Moment hierarchy for the spin-1/2 XXZ model in a field on a three-coordinated trigonal net, J = (1, 1), Δ = −0.25, h = 0.8

Spins 1/2 with Pauli matrices X, Y, Z sit on an infinite three-coordinated trigonal net. Its 3D cell has six sites (A1 to A6), and A6(1,−1,0) is A6 shifted by (1,−1,0) cells. Each cell's nine bonds form two symmetry classes:
class 1, J₁ = 1: A1–A2, A3–A5, A4–A6 (making dimers)
class 2, J₂ = 1: A1–A3, A1–A6(1,−1,0), A2–A4, A2–A5(1,0,1), A3–A6(0,−1,0), A4–A5(0,0,1) (making chains)
H = Σ J (XᵢXⱼ + YᵢYⱼ + Δ ZᵢZⱼ) − h Σ Zᵢ counts each bond once, with Δ = −0.25 and h = 0.8. Bound the ground-state energy per site, e.

Bounds and proved ranges are rounded outwards (lower ends down, upper ends up). Gaps and percentages come from the printed numbers.

Let t₁, t₂ be the means of ⟨XX + YY⟩ over each class, z₁, z₂ those of ⟨ZZ⟩ over each class and m that of ⟨Z⟩ over the sites. Then e = 0.5 t₁ + t₂ − 0.125 z₁ − 0.25 z₂ − 0.8 m. Averaged over spin rotations about z, a bond has ⟨XX⟩ = ⟨YY⟩ = t/2. Let each bond take the field (4/15)|J| from each end. One bond splits into blocks with ZZ = −1 and 1, with levels −1.75, 2.25, −47/60, 17/60. Term by term, e ≥ −(3/2) × 1.75 = −2.6250.

Any state bounds e from above. These repeat a unit along the given cell vectors, perhaps with commuting or disjoint gates on top, so that interval arithmetic can evaluate them on the infinite lattice.
optimized unit | repeated by | e ≤
twelve unentangled spins | (1,0,1) (1,−1,0) (0,1,−1) | −1.6422
twelve spins with 18 commuting gates exp(−iθSᶻSᶻ), one a bond, in local axes | (1,0,1) (1,−1,0) (0,1,−1) | −1.7187
one 16-site and one 8-site cluster | (2,1,−1) (1,0,1) (1,−1,0) | −1.7006
two 12-site clusters joined by three 4-site, two 3-site and three 2-site gates | (2,−1,1) (1,1,0) (1,0,−1) | −1.7293

The matrix ⟨P†Q⟩ over any list of operators is positive semidefinite in every state. A ground state averaged over symmetries keeps its energy, so entries can be equated under translations and 12 point operations, and many vanish or coincide by spin symmetries and time reversal. Optimizing over the remaining entries, or moments, is a semidefinite program, whose dual certificate is verified in interval arithmetic. The list is centred on A1, with 1 included, and reach is the sum of an operator's sites' distances from the centre, in bonds. For example, with A1, A2, A3, A6(1,−1,0) as sites 0 to 3, the matrix's real part includes
P \ Q | X₀ | X₁ | X₂ | iZ₀Y₂ | iZ₀Y₃
X₀ | 1 | (1/2)t₁ | (1/2)t₂ | (1/2)t₂ | (1/2)t₂
X₁ | (1/2)t₁ | 1 | ⟨X₁X₂⟩ | 0 | 0
X₂ | (1/2)t₂ | ⟨X₁X₂⟩ | 1 | −z₂ | 0
iZ₀Y₂ | (1/2)t₂ | 0 | −z₂ | 1 | ⟨Y₂Y₃⟩
iZ₀Y₃ | (1/2)t₂ | 0 | 0 | ⟨Y₂Y₃⟩ | 1

rung | operators added (how many) | moments | e ≥ | relative gap to −1.7293 | uncertified t₁, t₂, z₁, z₂, m | seconds
1 | X, Y, Z to reach 1 (12); H's own bond strings to reach 1 (9) | 14 | −1.9817 | 15% | −1.24, −1.24, −0.24, −0.24, 0.27 | <0.1
2 | X, Y, Z to reach 3 (66); H's own bond strings to reach 3 (27) | 218 | −1.9817 | 15% | −1.24, −1.24, −0.24, −0.24, 0.27 | <0.1
3 | other Pauli strings on bonds to reach 3 (54) | 358 | −1.8069 | 4.5% | −1.09, −1.09, −0.14, −0.14, 0.28 | 0.1
4 | products of spins two steps apart to reach 2 (81) | 717 | −1.7900 | 3.5% | −1.08, −1.08, −0.12, −0.12, 0.27 | 0.4
5 | three-spin products to reach 3 (243) | 1311 | −1.7808 | 3.0% | −1.06, −1.06, −0.10, −0.10, 0.28 | 2
6 | X, Y, Z to reach 4 (126); H's own bond strings to reach 5 (63); other Pauli strings on bonds to reach 5 (126) | 3949 | −1.7646 | 2.0% | −1.05, −1.05, −0.10, −0.10, 0.29 | 19
Three-spin products live on connected triples.

Starting from rung 5's −1.7808, each group of operators is either dropped or extended by one shell, and the extensions' gains were used to choose rung 6:
operators | e ≥ if dropped | next reach (how many) | moments | e ≥ if extended
X, Y, Z | −1.8024 | 4 (126) | 2157 | −1.7698
H's own bond strings | −1.7809 | 5 (63) | 2016 | −1.7808
other Pauli strings on bonds | −1.7840 | 5 (126) | 2350 | −1.7695
products of spins two steps apart | −1.7843 | not run | – | –
three-spin products | −1.7900 | 5 (324) | 2614 | −1.7790
Dropping X, Y, Z costs most, 0.0216 or 42% of that rung's gap. Of the extensions that were run, that of other Pauli strings on bonds gains most, 0.0113 or 22% of that rung's gap. Adding other Pauli strings on bonds gained 0.1748 at first, but only 0.0032 of that is lost by dropping them now.

Rung 6 raises the −2.6250 found by hand to −1.7646, with a separate certificate that isn't printed. So −1.7646 ≤ e ≤ −1.7293, which is 0.0871 to 0.1224 below the unentangled state's −1.6422. Diagonalizing 12 sites with periods (1,0,1) (1,−1,0) (0,1,−1) gives an uncertified −1.7904, which the lower bound rules out for the infinite lattice. Minimizing and maximizing a mean under rung 5 and e ≤ −1.7293 bounds it too.
symmetry-averaged mean | rung 6, uncertified | best trial state | proved range
t₁ | −1.049 | −1.008 | −1.333 to −0.765
t₂ | −1.049 | −1.008 | −1.221 to −0.845
z₁ | −0.099 | −0.059 | not run
z₂ | −0.099 | −0.058 | not run
m | 0.285 | 0.298 | 0.085 to 0.485
XX on A1–A3(1,0,0) (2 steps) | 0.440 | not run | 0.314 to 0.547
XX on A1–A4 (2 steps) | 0.440 | not run | 0.345 to 0.525
XX on A1–A1(1,0,0) (3 steps) | −0.420 | not run | −0.573 to −0.164
XX on A1–A4(1,0,0) (3 steps) | −0.420 | not run | not run
XX on A1–A2(1,0,0) (4 steps) | 0.420 | not run | not run

At other values of h, rung 5 and a state with commuting gates, its repeating unit and angles chosen afresh for each row, give these bounds, beside some of the rung's uncertified means:
h | e ≥ | e ≤ | relative gap | m | XX on A1–A3(1,0,0)
0.2 | −1.6790 | −1.6076 | 4.4% | 0.06 | 0.48
0.4 | −1.6984 | −1.6296 | 4.2% | 0.13 | 0.48
0.6 | −1.7322 | −1.6665 | 3.9% | 0.21 | 0.47
1 | −1.8450 | −1.7868 | 3.3% | 0.36 | 0.44
1.2 | −1.9254 | −1.8714 | 2.9% | 0.44 | 0.41
1.6 | −2.1341 | −2.0935 | 1.9% | 0.61 | 0.33